He⁺ at the tip of a cone, m = 1: finding a lower bound with a short, complete proof

An electron moves at distance r from a nucleus of charge 2 fixed at the origin. A hard wall confines it to z ≥ 0.5r. E is the lowest level with angular momentum 1 about the z axis. In atomic units
  H = −∇²/2 + V, with V = −2/r.
A large variational calculation gives E ≈ −0.113612 (computed), and the continuum for this symmetry starts at 0. The task is to prove a lower bound without a basis set.

The configurations are |z| ≤ r with z ≥ 0.5r. The lowest state is unique and has no nodes beyond those that its symmetry forces, so it is χ times a function of r and z, where χ = x + iy. As ∇²χ = 0, ∇²(χf) = χΔf, where Δf = ∇²f + 2∇χ·∇f/χ. Then
  |∇r|² = 1, |∇z|² = 1, ∇r·∇z = z/r, Δr = 4/r, Δz = 0.

The local energy of φ = χ exp(−S) is
  W = Hφ/φ = V + ΔS/2 − |∇S|²/2.
For any state ψ of this form, integration by parts gives ⟨ψ|H − W|ψ⟩ = ∫|∇ψ − ψ∇φ/φ|²/2 ≥ 0, so E ≥ inf W (Barta's inequality). Here S must be finite inside the region. It may have cusps, but no kink across a surface, which would add a delta function to W. To be checked by hand, the proof must be short, so allow at most 30 terms in the numerator of W minus a constant, as one fraction in r and z. Limits are for ε → 0⁺. Proved bounds are rounded outwards.

A beam search adds simple terms to S one at a time, within that limit, with constants sized from the variational calculation. At each step it keeps up to three forms of S, judged by their gap to the computed E and the length of the numerator, and in all it tries about 60. It sets aside any that all but reach the computed E. The steps below retrace the start of the winning form, and show in hindsight that all but the last fall short of the final bound. Each new term is compared with others that are picked afterwards, from those that do clearly worse, or from the best few of those that are too long for the search.

Start with S = αr + β ln(r) + γ ln(z − 0.5r), for which
  W = 3β/(2r²) + 2(α − 1)/r − γ/(r(z − 0.5r)) − (4γ² + 5γ)/(8(z − 0.5r)²) + γz/(2r(z − 0.5r)²) − (β/r + α − 0.5γ/(z − 0.5r))²/2 − γz(β/r + α − 0.5γ/(z − 0.5r))/(r(z − 0.5r)).
A search over simple configurations finds a few that bound inf W from above.
  At r = 10, z = 5 + ε (at the wall, at 60° to +z), ε²W tends to C₁ = −3γ²/8 − 3γ/8, which must not be negative.
  At r = 10, z = 10 (along +z), W is W₁ = −α²/2 − αβ/10 − αγ/10 − β²/200 − βγ/100 − γ²/200 + α/5 + 3β/200 − γ/40 − 1/5.
  At r = 5, z = 5 (along +z), W is W₂ = −α²/2 − αβ/5 − αγ/5 − β²/50 − βγ/25 − γ²/50 + 2α/5 + 3β/50 − γ/10 − 2/5.
So inf W ≤ W₁/2 + W₂/2 + C₁/4 = −α²/2 − 3αβ/20 − 3αγ/20 − β²/80 − βγ/40 − 17γ²/160 + 3α/10 + 3β/80 − 5γ/32 − 3/10 = −1379/9600 − (20α + 3β + 3γ − 6)²/800 − (β + γ + 3)²/800 − (30γ + 31)²/9600. Whatever the coefficients, that is at most −0.143.

Some candidates for a term δf, with all the coefficients optimized (computed):
  f | terms in the numerator | best δ | inf W
  r/(r + z) | 18 | 3.6 | −0.115
  ln(2r − z) | 15 | 1.0 | −0.118
  ln(10 + r) | 15 | no gain (meaning under about 1% of what is left to gain)
  z² | 17 | no gain
  z⁴/r⁴ | 17 | −0.28 | −0.124
  z³/(5 + r)³ | 58 | −1.7 | −0.127
The winning form has f = r/(r + z), for which Δf = 2/(r(r + z)), so that S = αr + β ln(r) + γ ln(z − 0.5r) + δr/(r + z).
The winning form has one more term, z²/r², which raises inf W to about −0.113645 (computed). But no short proof is found beyond this step, so stop here.
This step's optimum has α ≈ 0.479, β ≈ −1.21, γ ≈ −0.962 and δ ≈ 3.56, and gives inf W ≈ −0.1147. To leave room to round the coefficients, aim for E ≥ −0.1149. No short proof of that is found, nor of E ≥ −0.115, so settle for E ≥ −0.116.

Round the coefficients to fractions one at a time, optimizing the rest again. Repeat with larger denominators, and keep the shortest proof found. With S = 12r/25 − 6 ln(r)/5 − 24 ln(z − 0.5r)/25 + 89r/(25(r + z)),
  ∂S/∂r = −6/(5r) + 12/25 + 89/(25(r + z)) − 89r/(25(r + z)²) + 12/(25(z − 0.5r)) = (54r³ − 41r²z + 112rz² − 60z³ − 12r⁴ + 36r²z² + 24rz³)/(25r(2z − r)(r + z)²)
  ∂S/∂z = −89r/(25(r + z)²) − 24/(25(z − 0.5r)) = −(−41r² + 274rz + 48z²)/(25(2z − r)(r + z)²)
  ΔS = 2(56r³ − 161r²z + 404rz² − 180z³ + 24r⁴ − 72r³z + 96rz³)/(25r²(r + z)(r − 2z)²)
Multiply W + 0.116 by D = 1250r²(2z − r)²(r + z)⁴, which is positive, one part at a time:
  D(V + 0.116) = −2500r⁷ + 15000r⁵z² + 10000r⁴z³ − 22500r³z⁴ − 30000r²z⁵ − 10000rz⁶ + 145r⁸ − 870r⁶z² − 580r⁵z³ + 1305r⁴z⁴ + 1740r³z⁵ + 580r²z⁶
  DΔS/2 = 2800r⁶ + 350r⁵z + 4450r⁴z² + 30250r³z³ + 25550r²z⁴ − 6800rz⁵ − 9000z⁶ + 1200r⁷ − 7200r⁵z² − 4800r⁴z³ + 10800r³z⁴ + 14400r²z⁵ + 4800rz⁶
  D|∇S|²/2 = (54r³ − 41r²z + 112rz² − 60z³ − 12r⁴ + 36r²z² + 24rz³)² − 2z(54r³ − 41r²z + 112rz² − 60z³ − 12r⁴ + 36r²z² + 24rz³)(−41r² + 274rz + 48z²) + r²(−41r² + 274rz + 48z²)²
    = 4597r⁶ − 22468r⁵z + 51963r⁴z² + 37108r³z³ − 42592r²z⁴ + 8688rz⁵ + 9360z⁶ − 1296r⁷ + 7776r⁵z² + 5184r⁴z³ − 11664r³z⁴ − 15552r²z⁵ − 5184rz⁶ + 144r⁸ − 864r⁶z² − 576r⁵z³ + 1296r⁴z⁴ + 1728r³z⁵ + 576r²z⁶
  N = D(W + 0.116) = −1797r⁶ + 22818r⁵z − 47513r⁴z² − 6858r³z³ + 68142r²z⁴ − 15488rz⁵ − 18360z⁶ − 4r⁷ + 24r⁵z² + 16r⁴z³ − 36r³z⁴ − 48r²z⁵ − 16rz⁶ + r⁸ − 6r⁶z² − 4r⁵z³ + 9r⁴z⁴ + 12r³z⁵ + 4r²z⁶
Put z = r/2 + rv/2, with r ≥ 0 and 0 ≤ v ≤ 1. Then
  N = 364.5r⁶ − 2025r⁶v + 1960.125r⁶v² − 20.25r⁷v² + 5600.75r⁶v³ + 5.0625r⁸v² − 27r⁷v³ − 2464.25r⁶v⁴ + 6.75r⁸v³ − 13.5r⁷v⁴ − 2205.25r⁶v⁵ + 3.375r⁸v⁴ − 3r⁷v⁵ − 286.875r⁶v⁶ + 0.75r⁸v⁵ − 0.25r⁷v⁶ + 0.0625r⁸v⁶
Rounding each coefficient down gives N ≥ 0.0025Q, where
  Q = r⁶Q₁
  Q₁ = 145600 − 812000v + 784000v² − 8120rv² + 2240000v³ + 2024r²v² − 10800rv³ − 988000v⁴ + 2700r²v³ − 5400rv⁴ − 884000v⁵ + 1348r²v⁴ − 1200rv⁵ − 114800v⁶ + 300r²v⁵ − 100rv⁶ + 25r²v⁶
    Its terms come closest to cancelling near r = 2.2, v = 0.29, so try simple squares, including some that are small there, and choose among them by linear programming:
    = 3000v³(8v − r)² + 200(7 − 3rv)² + 3000(1 − v²)(11 + 10v)(2 − 7v)² + 100v³(1 − v²)(160 + 48v + rv) + 20(1 − v)³(150 + 293rv + 5000v² + 473rv² + 10000v³ + 5r²v² + 1500v⁴) + 800 + 1000v + 2540rv + 30000v² + 53000v³ + 124r²v² + 54200v⁴ + 19980rv⁴ + 1048r²v⁴ + 8260rv⁵ + 400r²v⁵ + 30000v⁷ + 25r²v⁶
In the final forms, every term is a product of squares and of factors that are nonnegative in the allowed ranges, so W ≥ −0.116 everywhere, and E ≥ −0.116.